Free energy of the spin-½ Ising model in a tilted field on the bow-tie lattice with two types of bond at T = 2

The infinite bow-tie lattice has sites A and B in each cell (x,y). With a bare letter meaning cell 0, the bonds of type 1 are the translates of A–A(1,0), A–B and A–B(−1,0); those of type 2 are the translates of A–B(0,−1) and A–B(−1,−1). Each site has Pauli matrices X, Y, Z, and H is the sum of −ZᵢZⱼ over bonds of type 1, (1/2) ZᵢZⱼ over bonds of type 2 and −2 Xᵢ − 2 Zᵢ over sites. Bound f = −T ln tr e^(−H/T) per site.

Bounds are rounded outwards (lower ones down, upper ones up). Gaps and their scale Δ come from the printed numbers, and Δ is rounded up.

Cover the lattice with copies of a tile of N sites. The product of their Gibbs states gives Nf ≤ −T ln tr e^(−H_tile/T) + ⟨cut bonds⟩ (Gibbs–Bogoliubov).

The tile 1 = A, 2 = B has these levels.
on ↑↑, ↑↓, ↓↑, ↓↓, [−5, −2, −2, 0; −2, 1, 0, −2; −2, 0, 1, −2; 0, −2, −2, 3] gives −6.252, −0.030, 1, 5.283
With them unrounded, the trace is e^(3.1262) + e^(0.015) + e^(−1/2) + e^(−2.64) ≈ 24.480, and the cut bonds add −0.5483, so f ≤ −3.4720.

The tile 1 = A, 2 = B, 3 = A(1,0), 4 = B(1,0), repeated by (2,0) and (0,1), has these levels.
−13.990, −7.028, −6.102, −5.252, −4.354, −0.900, −0.281, 0.613, 0.970, 1.328, 2, 4.348, 5.074, 6.283, 6.982, 10.309
With them unrounded, the trace is e^(6.995) + e^(3.51) + e^(3.05) + e^(2.63) + e^(2.18) + … ≈ 1173.5, and the cut bonds add −0.0015, so f ≤ −3.5342.

These are the bounds from the tiles found to keep the most squared coupling, with times that leave out that search.
N | bonds kept | f ≤ | time
2 | 1 of 5 | −3.4720 | <0.01 s
4 | 4 of 10 | −3.5342 | <0.01 s
6 | 7 of 15 | −3.5311 | 0.01 s
8 | 10 of 20 | −3.5289 | 0.06 s
10 | 13 of 25 | −3.5276 | 1 s

Now order the sites by y, then x, then letter. Give each a shield, a few earlier sites, and let h be its bonds to earlier sites plus its field. By strong subadditivity, f is at least the mean over sites of ⟨h⟩ − T[S(site and shield) − S(shield)]. Each term alone is at least −T ln λmax(R), where R is e^(−h/T) traced over the site.
A has the earlier neighbours B(−1,0), A(−1,0), B(0,−1), B(−1,−1), and R has eigenvalues 3.086 (×2), 3.386 (×4), 4.356 (×4), 6.231 (×3), 9.463 (×2), 14.84.
B has the earlier neighbour A, and R has eigenvalues 3.386, 6.231. Its shield then grows by B(1,−1), B(0,−1), B(−1,0).
So −ln(14.84 × 6.231) gives f ≥ −4.53. The Markov entropy decomposition instead minimizes that mean over density matrices that agree wherever their images under H's symmetries overlap, with shields grown to k sites. Its gap to the best tiling's f ≤ −3.5342 is given relative to Δ = 2.17, the most that the best lower bound lets f lie below −T ln 2.
k | unknown averages | f ≥ | gap/Δ | time
1 | 465 | −3.5576 | 1.1% | 1 s
2 | 465 | −3.5566 | 1.0% | 1 s
3 | 465 | −3.5562 | 1.0% | 2 s
4 | 822 | −3.5554 | 0.98% | 4 s

These are some uncertified averages in the density matrices that attain those bounds.
average | k = 1 | k = 2 | k = 4
⟨ZZ⟩ on A, A(1,0) | 0.781 | 0.784 | 0.787
⟨ZZ⟩ on A, B | 0.691 | 0.692 | 0.694
⟨ZZ⟩ on A, B(0,−1) | 0.634 | 0.641 | 0.648
⟨X⟩ on A | 0.415 | 0.413 | 0.412
⟨Z⟩ on A | 0.868 | 0.870 | 0.873
⟨X⟩ on B | 0.541 | 0.540 | 0.540
⟨Z⟩ on B | 0.748 | 0.751 | 0.754
⟨ZZ⟩ on B(−1,0), B(0,−1) | 0.514 | 0.557 | 0.563
⟨ZZ⟩ on B(−1,0), B(−1,−1) | 0.512 | 0.535 | 0.565

For comparison, the high-temperature series −T ln 2 − (39/8)T⁻¹ − (37/8)T⁻² + (291/64)T⁻³ is no bound. It is set beside the bounds on f here.
T | k = 1 ≥ | tiles ≤ | series
8 | −6.251 | −6.177 | −6.218
4 | −4.111 | −4.036 | −4.209
2 | −3.558 | −3.534 | −4.412
1 | −3.512 | −3.498 | −5.646
1/2 | −3.513 | −3.497 | 7.778